A four-state model of the number of promoted electrons in HSBr, bounded by hand

HSBr lies in the yz plane, with z pointing from S to Br and H on the +y side. It has S–H = 1.36 Å, S–Br = 2.24 Å and ∠HSBr = 95°. Take the Coulomb Hamiltonian Ĥ of 14 electrons (38 more are frozen) in 9 orbitals: 15a′² 16a′² 17a′² 18a′² 6a″² 19a′² 7a″² of Hartree–Fock (RHF) in cc-pVDZ, and the 2 virtual combinations closest to the STO-3G space. A is the number of promoted electrons, the total occupation of the orbitals that RHF leaves empty.

Keep only the RHF determinant Φ and the normalized parts 18a′² → 20a′² of ĤΦ, 17a′² → 21a′² of ĤΦ and 17a′ 18a′ → 20a′² of ĤΦ. In that order, rounding defines a finite model. With rows separated by semicolons, the energy above Φ's, in 0.01 Eh, is
H = [0, 9, 10, 4; 9, 71, 0, 2; 10, 0, 132, 0; 4, 2, 0, 76],
and A = 0.1B, with
B = [0, 0, 0, 0; 0, 20, 0, 0; 0, 0, 20, 0; 0, 0, 0, 20].
Enclose ⟨B⟩ in the lowest eigenvector ψ of H, whose eigenvalue is E₀. Bounds are rounded outwards.

The bounds on s² and 2sΔ, and the second proof's energy U, are rounded up before they are used. Widths and the percentage come from the printed numbers.

Without its first row and column, H has Gershgorin discs that start at 71 − 2 = 69, 132 and 76 − 2 = 74. By interlacing, its second eigenvalue is at least β = 69. The discs of B give 0 ≤ B ≤ 20. A trial vector with mean energy U and variance σ² is within an angle of ψ whose sine s obeys s² ≤ σ²/(σ² + (β − U)²). If B has mean b and variance Δ² in it, splitting ψ along and across it gives b − 2sΔ − s²(b − 0) ≤ ⟨B⟩ ≤ b + 2sΔ + s²(20 − b).

Φ itself has U = b = 0, σ² = 9² + 10² + 4² = 197 and Δ² = 0. So s² ≤ 197/(197 + 69²) ≈ 0.0398, 2sΔ ≤ 0, and ⟨B⟩ lies in [0.00, 0.80].

First-order perturbation theory gives (1, −9/71, −10/132, −4/76), and 20 times that rounds to v = (20, −3, −2, −1). Then v·v = 414, Hv = (−51, −35, −64, −2) and Bv = (0, −60, −40, −20), so U = −785/414 ≈ −1.8961, σ² = 7926/414 − U² ≈ 15.550, b = 280/414 ≈ 0.676 and Δ² = 5600/414 − b² ≈ 13.07. So s² ≤ 15.550/(15.550 + 70.896²) ≈ 0.00309, 2sΔ ≤ 0.402, and ⟨B⟩ lies in [0.27, 1.14].

Correcting each entry but the first by its residual over H_ii − U gives (20, −3 + 40.7/72.9, −2 + 67.8/133.9, −1 + 3.9/77.9), and 5 times that rounds to v = (100, −12, −7, −5). Then v·v = 10218, Hv = (−198, 38, 76, −4) and Bv = (0, −240, −140, −100), so U = −20768/10218 ≈ −2.032492, σ² = 46440/10218 − U² ≈ 0.41390, b = 4360/10218 ≈ 0.427 and Δ² = 87200/10218 − b² ≈ 8.352. So s² ≤ 0.41390/(0.41390 + 71.032²) ≈ 8.21×10⁻⁵, 2sΔ ≤ 0.0524, and ⟨B⟩ lies in [0.37, 0.49].

A second proof needs no gap. If H + λB − L is positive, its mean in ψ gives λ⟨B⟩ ≥ L − E₀ ≥ L − U, with U = −2.0324 from the last v. Each L is just under the lowest eigenvalue of H + λB, found numerically, at the best of 12 round λ of each sign. For λ = 0.2 and L = −1.9508 that matrix is [1.9508, 9, 10, 4; 9, 76.9508, 0, 2; 10, 0, 137.9508, 0; 4, 2, 0, 81.9508]. Eliminating from the last row up, exactly but shown rounded, leaves [1.75556, 8.90238, 10; 8.90238, 76.90199, 0; 10, 0, 137.9508], then [1.03066, 8.90238; 8.90238, 76.90199], and finally 1.03066 − 8.90238²/76.90199 ≈ 0.0001. All pivots are positive, so ⟨B⟩ ≥ (−1.9508 + 2.0324)/0.2 = 0.408.

For λ = −0.2 and L = −2.1291 that matrix is [2.1291, 9, 10, 4; 9, 69.1291, 0, 2; 10, 0, 130.1291, 0; 4, 2, 0, 74.1291]. Eliminating from the last row up, exactly but shown rounded, leaves [1.91326, 8.89208, 10; 8.89208, 69.07514, 0; 10, 0, 130.1291], then [1.14479, 8.89208; 8.89208, 69.07514], and finally 1.14479 − 8.89208²/69.07514 ≈ 0.0001. All pivots are positive, so ⟨B⟩ ≤ (−2.1291 + 2.0324)/(−0.2) = 0.4835.

The second proof's interval is 1.6 times narrower than the first proof's best. Together they put ⟨B⟩ in [0.408, 0.4835], and this model's ⟨A⟩ in [0.0408, 0.04835]. Diagonalization (uncertified) gives E₀ = −2.0358, a second eigenvalue of 70.9 against β = 69, and ⟨B⟩ = 0.445, of whose size the width is 17%. With all ¹A′ states of these orbitals, ⟨A⟩ would be 0.08; the bounds cover neither the truncation nor the rounding.